Handy–Bessis bounds for the potential x⁴ + x³ − 0.5x on x > 0

A particle is held in x > 0 by a hard wall, where ψ = 0. It has H = ½p² + V, with V = x⁴ + x³ − 0.5x and ħ = m = 1. Bound the lowest level, E₀.

Bounds, including derived ones, are rounded outwards (lower ones down, upper ones up). Widths come from the printed numbers.

The lowest state has no node, so μₜ = ∫xᵗψ dx are the moments of a positive measure. For a test function h, (H − E)h = R with
  R = −0.5h″ + (x⁴ + x³ − 0.5x − E)h.
At E = E₀, ∫Rψ dx = −σh(0), where σ = 0.5|ψ′| at x = 0. Taking h = xᵗ gives
  μₜ₊₄ + μₜ₊₃ − 0.5μₜ₊₁ − Eμₜ − 0.5t(t − 1)μₜ₋₂ + σδₜ₀ = 0
With μ₀ = 1, in terms of E, μ₁, μ₂, μ₃ and μ₄,
  σ = E + 0.5μ₁ − μ₃ − μ₄
  μ₅ = Eμ₁ + 0.5μ₂ − μ₄
  μ₆ = 1 − Eμ₁ − 0.5μ₂ + Eμ₂ + 0.5μ₃ + μ₄
  μ₇ = −1 + 3μ₁ + Eμ₁ + 0.5μ₂ − Eμ₂ − 0.5μ₃ + Eμ₃ − 0.5μ₄

Their Hankel matrix must be positive, also when weighted by x. For instance,
  μ₃μ₅ − μ₄² = Eμ₁μ₃ + 0.5μ₂μ₃ − μ₃μ₄ − μ₄² ≥ 0
  μ₄μ₆ − μ₅² = μ₄ − E²μ₁² − Eμ₁μ₂ + Eμ₁μ₄ − 0.25μ₂² + 0.5μ₂μ₄ + Eμ₂μ₄ + 0.5μ₃μ₄ ≥ 0
Where that fails, some h has R > 0 and is not negative at a wall, which the integral above forbids at E₀. At E = 2,
  h = x⁴ − 8x² + 9.3x + 0.01
  h″ = 12x² − 16
  R = x⁸ + x⁷ − 8x⁶ + 0.8x⁵ + 7.31x⁴ + 4.01x³ + 5.35x² − 18.605x + 7.98
R is positive for x > 0, with minimum 0.031 at x ≈ 0.726. As h > 0 too, the local energy E + R/h exceeds E, and E₀ > 2 (Barta).
At E = 3,
  h = x⁶ − 16x⁴ + 32x³ − 9x² − 12.4x + 0.06
  h″ = 30x⁴ − 192x² + 192x − 18
  R = x¹⁰ + x⁹ − 16x⁸ + 15.5x⁷ + 20x⁶ − 13.4x⁵ + 4.66x⁴ − 91.44x³ + 129.2x² − 58.83x + 8.82
R is positive for x > 0, with minimum 0.16 at x ≈ 0.372. Here h(0) = 0.06, and h changes sign at x ≈ 0.00482 and 1.57. Kept only where h < 0, so that hR < 0, the test function is a trial state of energy below E, so E₀ < 3.
The table has the best bounds found as more moments are used, each with an exactly checked h. Diagonalization guides the search for E. The interval's width is relative to the first excitation energy, E₁ − E₀ ≈ 5.73.

moments up to | matrix size | E₀ | width | seconds
x⁴ | 3 | ≥ −0.2 | — | 0.02
x⁶ | 4 | ≥ −0.2 | — | 0.03
x⁸ | 5 | ≥ 2.1 | — | 0.03
x¹⁰ | 6 | [2.29, 2.87] | 0.10 | 0.04
x¹² | 7 | [2.619, 2.74] | 0.021 | 0.05
x¹⁴ | 8 | [2.645, 2.667] | 0.0038 | 0.07
x¹⁶ | 9 | [2.6569, 2.6606] | 6.5×10⁻⁴ | 0.08
x²⁰ | 11 | [2.65845, 2.658568] | 2.1×10⁻⁵ | 0.1
x²⁴ | 13 | [2.6585229, 2.6585270] | 7.2×10⁻⁷ | 0.2
x²⁸ | 15 | [2.65852606, 2.65852620] | 2.4×10⁻⁸ | 0.3

With moments up to x¹⁰: without the matrix weighted by x, only E₀ ≥ 0.5 is found. Any positive factor may multiply both the measure and the test function, which changes the recursion. With moments up to x¹⁰, and factors scaled to the diagonalized state's size:

factor | E₀ | width
exp(−x) | [2.42, 2.83] | 0.072
exp(−2x) | [2.55, 3.12] | 0.099
exp(−5x) | [2.31, 2.90] | 0.10
exp(−0.5x²) | [2.57, 2.73] | 0.028
exp(−x²) | [2.649, 2.73] | 0.014
exp(−3x²) | [−9.9, 3.3] | 2.3

With the factor exp(−x²),
  R = −0.5h″ + 2xh′ + (x⁴ + x³ − 2x² − 0.5x + 1 − E)h
  μₜ₊₄ + μₜ₊₃ − 2μₜ₊₂ − 0.5μₜ₊₁ + [(2t + 1) − E]μₜ − 0.5t(t − 1)μₜ₋₂ + σδₜ₀ = 0
At E = 2.646,
  h = x⁶ − 2.7x⁵ + 0.4x⁴ + 0.7x³ − 0.09x² + 7.52x + 0.001
  h′ = 6x⁵ − 13.5x⁴ + 1.6x³ + 2.1x² − 0.18x + 7.52
  h″ = 30x⁴ − 54x³ + 4.8x² + 4.2x − 0.18
  R = x¹⁰ − 1.7x⁹ − 4.3x⁸ + 6x⁷ + 11.514x⁶ − 16.7258x⁵ − 5.1074x⁴ + 15.0538x³ − 6.37386x² + 0.56158x + 0.088354
R is positive for x > 0, with minimum 0.0024 at x ≈ 0.942. Also h > 0, so E₀ > 2.646.
At E = 2.78,
  h = x⁴ − 0.7x² − 4.4x + 0.003
  h′ = 4x³ − 1.4x − 4.4
  h″ = 12x² − 1.4
  R = x⁸ + x⁷ − 2.7x⁶ − 5.6x⁵ + 3.223x⁴ + 9.153x³ − 5.36x² − 0.9695x + 0.69466
R is positive for x > 0, with minimum 0.0098 at x ≈ 0.493. Here h(0) = 0.003, and h changes sign at x ≈ 6.82×10⁻⁴ and 1.78, so E₀ < 2.78.

moments up to | E₀ with this factor | width | seconds
x⁴ | ≥ 0.2 | — | 0.03
x⁶ | ≥ 0.9 | — | 0.1
x⁸ | [2.25, 2.75] | 0.087 | 0.04
x¹⁰ | [2.649, 2.73] | 0.014 | 0.05
x¹² | [2.650, 2.6605] | 0.0018 | 0.06
x¹⁴ | [2.65813, 2.6594] | 2.2×10⁻⁴ | 0.07
x¹⁶ | [2.65846, 2.65861] | 2.6×10⁻⁵ | 0.08
x²⁰ | [2.6585254, 2.6585282] | 4.9×10⁻⁷ | 0.1
x²⁴ | [2.65852617, 2.65852622] | 8.7×10⁻⁹ | 0.2

Together, these bounds put E₀ in [2.65852617, 2.65852620].

Let E* be the lowest level for V = x⁴ + x³ − 0.25x. With test functions exp(−x²) h,
  R = −0.5h″ + 2xh′ + (x⁴ + x³ − 2x² − 0.25x + 1 − E)h
  μₜ₊₄ + μₜ₊₃ − 2μₜ₊₂ − 0.25μₜ₊₁ + [(2t + 1) − E]μₜ − 0.5t(t − 1)μₜ₋₂ + σδₜ₀ = 0
  σ = −1 + E + 0.25μ₁ + 2μ₂ − μ₃ − μ₄
  μ₅ = −3μ₁ + Eμ₁ + 0.25μ₂ + 2μ₃ − μ₄
  μ₆ = 1 + 3μ₁ − Eμ₁ − 5.25μ₂ + Eμ₂ − 1.75μ₃ + 3μ₄
At E = 2.83,
  h = x⁶ − 2.7x⁵ + 0.7x⁴ + 0.2x³ − 0.08x² + 7.25x + 0.0001
  h′ = 6x⁵ − 13.5x⁴ + 2.8x³ + 0.6x² − 0.16x + 7.25
  h″ = 30x⁴ − 54x³ + 8.4x² + 1.2x − 0.16
  R = x¹⁰ − 1.7x⁹ − 4x⁸ + 6.05x⁷ + 9.565x⁶ − 15.464x⁵ − 3.3209x⁴ + 13.3541x³ − 6.1863x² + 0.632475x + 0.079817
R is positive for x > 0, with minimum 1.6×10⁻⁴ at x ≈ 0.415. Also h > 0, so E* > 2.83.
At E = 2.96,
  h = x⁴ − 0.5x² − 4.5x + 0.01
  h′ = 4x³ − x − 4.5
  h″ = 12x² − 1
  R = x⁸ + x⁷ − 2.5x⁶ − 5.25x⁵ + 2.55x⁴ + 9.135x³ − 5.915x² − 0.1825x + 0.4804
R is positive for x > 0, with minimum 0.020 at x ≈ 0.488. Here h(0) = 0.01, and h changes sign at x ≈ 0.00222 and 1.75, so E* < 2.96.
Moments up to x²⁴ put E* in [2.83967839, 2.83967844], and E* − E₀ in [0.18115219, 0.18115227].